Two-electron density-matrix bounds for quartet NiF₃, (7e, 10o)

The model geometry, chosen for the quartet, is planar D3h, with these bond lengths in Å: each Ni–F 1.75. H is the Coulomb Hamiltonian of 7 electrons in the 10 natural orbitals of a ⁴B₂ CASSCF/def2-SVP solution, with 24 inner orbitals (12 a₁, 1 a₂, 4 b₁, 7 b₂) kept full. This finite model is defined by its integrals in double precision, and its lower bounds say nothing about the continuum.

Orbitals (C2v labels; main atomic weights; outer means beyond the valence shells):
1 (a₂), 2 (b₁): Ni 3d
3 (a₁): σ*(Ni–F1); Ni 3d 83%, F2/F3 2p 8%
4 (b₂): mixed; Ni 3d 83%, F2/F3 2p 11%
5 (a₁): Ni 3d
6 (a₁), 7 (b₂), 8 (a₂), 9 (b₁), 10 (b₁): outer Ni f

The determinant Φ with occupations |2211100000⟩ and unpaired spins up lies at −1804.6878 hartree. E is H's lowest quartet eigenvalue, in millihartree (mEh) from there, and −E will be called the correlation energy. How closely does each positivity condition bound E, and what does it forbid?

Energy bounds are rounded outwards (lower ones down, upper ones up). The gaps and percentages that follow come from the printed numbers, and are rounded down where marked ≥.

⟨H⟩ is linear in the one- and two-electron density matrices (the moments), so its minimum under conditions that every state obeys is a lower bound, here certified in interval arithmetic. The minimizing moments are called the optimum. With annihilators a, occupations n = a†a and their total N, ⟨B†B⟩ ≥ 0 for any linear combination B of monomials aa (D), a†a† (Q) or a†a (G). For aaa (T1) or a†aa (T2), the three-electron terms cancel in ⟨B†B + BB†⟩ ≥ 0. T2′ is ⟨B†B + CC†⟩ ≥ 0, where C is of type a†aa and B adds single annihilators to it. The moments are averaged over the quartet (Ψ's below, too), and obey the sum rules ⟨S²⟩ = 15/4 and ⟨X(N − 7)⟩ = 0 for X = 1 or a†a. So the 7 electrons form 6 singlet and 15 triplet pairs, and the 13 holes 45/2 and 111/2. The 719 distinct moments fill blocks of these sizes.
operators | A₁ | A₂ | B₁ | B₂
D, Q, spin 0 | 18 | 12 | 13 | 12
D, Q, spin 1 | 8 | 12 | 13 | 12
G, spin 0 | 26 | 24 | 26 | 24
G, spin 1 | 26 | 24 | 26 | 24
T1, spin 1/2 | 83 | 82 | 83 | 82
T1, spin 3/2 | 28 | 32 | 28 | 32
T2, spin 1/2 | 252 | 248 | 252 | 248
T2, spin 3/2 | 111 | 114 | 111 | 114

H couples Φ by V = 34 mEh to a function with occupations |1122100000⟩ that lies Δ = 196 above it, so those two alone reach about Δ/2 − √(V² + Δ²/4) = −5.7. Full CI (2,320 ⁴B₂ functions) gives a state Ψ with the leading weights |2211100000⟩ 0.974, |1122100000⟩ 0.023, |1111100110⟩ 0.00029, |2111010001⟩ 0.00028, |1211001001⟩ 0.00028, |1111111000⟩ 0.00028 and occupations 1.974, 1.974, 1.023, 1.023, 0.999, 0.001, 0.001, 0.001, 0.001, 0.001. Another quartet lies only about 21 mEh higher, so an optimum may resemble a mixture of states more than Ψ. Ψ proves E ≤ −41.030 and is numerically exact, so a lower bound's gap to that is its own slack. Among cheaper upper bounds, CISD (193 functions) gives −40.55, CISDT (844 functions) gives −40.76 and CISDTQ (1,751 functions) gives −41.030, with excitations counted by orbital occupations.

In the ladder, Pauli caps each spin orbital at one electron. An eigenvalue is the least value of a condition's mean square over B with coefficients of norm 1, and the last column has those below −10⁻⁵ of the next two conditions, at each optimum.
conditions | E ≥ | gap | gap over −E | seconds | eigenvalues
D | −917 | 875.97 | 2135% | 0.1 | Q −1.9, G −5.6
D+Pauli | −832 | 790.97 | 1928% | 0.2 | Q −1.0, G −2.7
DQ | −235.3 | 194.27 | 473% | 0.3 | G −0.41, T1 −0.25
DG | −109.9 | 68.87 | 168% | 0.3 | Q −0.43, T1 −0.43
DQG | −59.74 | 18.71 | 46% | 0.4 | T1 −0.00067, T2 −0.055
DQG+T1 | −58.62 | 17.59 | 43% | 0.9 | T2 −0.052, T2′ −0.058
DQG+T2 | −48.18 | 7.15 | 17% | 6.7 | T1 −0.00040, T2′ −0.0082
DQG+T1+T2 | −48.00 | 6.97 | 17% | 7.7 | T2′ −0.0080
DQG+T1+T2′ | −41.657 | 0.627 | 1.5% | 9.6 | –

D alone lets orbital 1 [Ni 3d] hold 2.93 electrons, and Pauli closes 9.7% of the D gap.

The D+Pauli optimum violates Q, for example on orbital 5 [Ni 3d]. For B = a†₅↑a†₅↓, B†B = (1−n₅↑)(1−n₅↓) = 1 − n₅↑ − n₅↓ + n₅↑n₅↓ has the mean 0.001 in Ψ, but −0.518 in that optimum. In all, Q closes 75% of the D+Pauli gap. Imposing this inequality alone gains next to nothing.

The DQ optimum violates G, for example on orbitals 1 [Ni 3d] and 3 [σ*(Ni–F1)]. Take B₁ = a†₁↑a₃↑ and B₂ = a†₁↓a₃↓.
rounded mean of | Ψ | DQ
B₁†B₁ = (1−n₁↑)n₃↑ = n₃↑ − n₁↑n₃↑ | 0.012 | −0.036
B₂†B₂ = (1−n₁↓)n₃↓ = n₃↓ − n₁↓n₃↓ | 0.012 | −0.036
B₁†B₂ = a†₃↑a₁↑a†₁↓a₃↓ = −a†₁↓a†₃↑a₃↓a₁↑ | 0.000 | −0.143
The last column's −0.036 for B₁ is already impossible, and the cross term makes it worse. For B = B₁ + B₂, ⟨B†B⟩ = −0.036 − 0.036 − 2×0.143 = −0.358, against 0.024 in Ψ. In all, G closes 90% of the DQ gap. Imposing this 2×2 block alone gives E ≥ −234.8, or 0.3% of the gain from G. All of G on these 2 orbitals gives E ≥ −234.8, or 0.3% of that gain.

Q closes 73% of the DG gap. Its eigenvalue −0.43 at that optimum belongs to B = 0.55 a†₁↑a†₁↓ + 0.55 a†₂↑a†₂↓ + 0.40 a†₅↑a†₅↓ + 0.33 a†₃↑a†₃↓ + 0.33 a†₄↑a†₄↓ + …

The DQG optimum violates T1, for example on orbitals 4 [mixed] and 8 [outer Ni f]. For B = a₈↑a₄↓a₄↑ (braces are anticommutators), {B†, B} = n₄↑n₄↓n₈↑ + (1−n₄↑)(1−n₄↓)(1−n₈↑) = 1 − n₄↑ − n₄↓ − n₈↑ + n₄↑n₄↓ + n₄↑n₈↑ + n₄↓n₈↑ has the mean 0.0002 in Ψ, but −0.0006 in that optimum. In all, T1 closes 6.0% of the DQG gap. Imposing this inequality alone gains next to nothing. All of T1 on these 2 orbitals gains next to nothing.

The DQG optimum violates T2, for example on orbitals 1, 2 [Ni 3d], 3 [σ*(Ni–F1)], 4 [mixed] and 5 [Ni 3d]. Take B₁ = a†₅↑a₂↑a₁↑, B₂ = a†₅↓a₄↑a₃↓, B₃ = a†₅↓a₄↓a₃↑ and B₄ = a†₅↑a₄↑a₃↑, with {B₁†, B₂} = {B₁†, B₃} = 0.
rounded mean of | Ψ | DQG
{B₁†, B₁} = n₁↑n₂↑(1−n₅↑) + (1−n₁↑)(1−n₂↑)n₅↑ = n₅↑ + n₁↑n₂↑ − n₁↑n₅↑ − n₂↑n₅↑ | 0.492 | 0.399
{B₂†, B₂} = n₃↓n₄↑(1−n₅↓) + (1−n₃↓)(1−n₄↑)n₅↓ | 0.175 | 0.134
{B₃†, B₃} = n₃↑n₄↓(1−n₅↓) + (1−n₃↑)(1−n₄↓)n₅↓ | 0.175 | 0.134
{B₄†, B₄} = n₃↑n₄↑(1−n₅↑) + (1−n₃↑)(1−n₄↑)n₅↑ | 0.175 | 0.123
{B₁†, B₄} = [(1−n₅↑) + n₅↑]a†₁↑a†₂↑a₄↑a₃↑ = a†₁↑a†₂↑a₄↑a₃↑ | 0.050 | 0.077
{B₂†, B₃} = [(1−n₅↓) + n₅↓]a†₃↓a†₄↑a₄↓a₃↑ = a†₃↓a†₄↑a₄↓a₃↑ | 0.163 | 0.110
{B₂†, B₄} = −[n₄↑ + (1−n₄↑)]a†₃↓a†₅↑a₅↓a₃↑ = −a†₃↓a†₅↑a₅↓a₃↑ | −0.163 | −0.121
{B₃†, B₄} = −[n₃↑ + (1−n₃↑)]a†₄↓a†₅↑a₅↓a₄↑ = −a†₄↓a†₅↑a₅↓a₄↑ | −0.163 | −0.121
For B = B₁ − 2B₂ − 2B₃ − 4B₄, the last column gives ⟨B†B + BB†⟩ = 0.399 + 4×0.134 + 4×0.134 + 16×0.123 − 8×0.077 + 8×0.110 − 16×0.121 − 16×0.121 = −0.169, against 0.380 in Ψ. In all, T2 closes 62% of the DQG gap. Imposing this 4×4 block alone gives E ≥ −59.66, or 0.7% of the gain from T2. All of T2 on these 5 orbitals gives E ≥ −55.18, or 39% of that gain.

T2 closes 60% of the DQG+T1 gap. Its eigenvalue −0.052 at that optimum belongs to B = 0.34 n₃↑a₂↑ + 0.34 n₄↑a₂↑ − 0.32 n₅↑a₂↑ − 0.30 a†₁↑a₄↑a₃↑ − 0.28 n₁↑a₂↑ + …

T2′ closes 91% of the DQG+T1+T2 gap. Its eigenvalue −0.0080 at that optimum belongs to B = 0.43 a₄↑ − 0.34 a†₅↓a₅↑a₄↓ − 0.34 n₅↑a₄↑ + 0.29 a†₂↓a₄↓a₂↑ + 0.29 a†₁↓a₄↓a₁↑ + …

The optima's moments, here and above, are uncertified. In this selection, n with no arrow counts both spins, and S is an orbital's spin.
rounded mean of | Ψ | DQG+T1+T2′ | DQG+T1 | DQG | DQ
n₁, n₂ | 1.974 | 1.965 | 1.755 | 1.743 | 1.499
n₃, n₄ | 1.023 | 1.024 | 1.137 | 1.143 | 0.987
n₅ | 0.999 | 1.016 | 1.209 | 1.220 | 1.990
n₆, n₇ | 0.001 | 0.001 | 0.002 | 0.002 | 0.008
n₈, n₉ | 0.001 | 0.001 | 0.002 | 0.002 | 0.006
n₁₀ | 0.001 | 0.001 | 0.001 | 0.001 | 0.009
a†₇↑a†₇↓a₁↓a₁↑ | −0.012 | −0.012 | −0.012 | −0.011 | −0.035
a†₈↑a†₈↓a₁↓a₁↑ | −0.009 | −0.009 | −0.012 | −0.012 | −0.025
a†₁₀↑a†₁₀↓a₁↓a₁↑ | −0.005 | −0.005 | −0.005 | −0.006 | −0.012
S₃·S₄ | 0.244 | 0.243 | 0.168 | 0.165 | 0.287
S₃·S₅ | 0.244 | 0.241 | 0.186 | 0.182 | 0.003

So −41.657 ≤ E ≤ −41.030. CISD provably holds at least 40.55/59.74 ≥ 67.8% of the correlation energy by DQG, and 40.55/41.657 ≥ 97.3% by DQG+T1+T2′.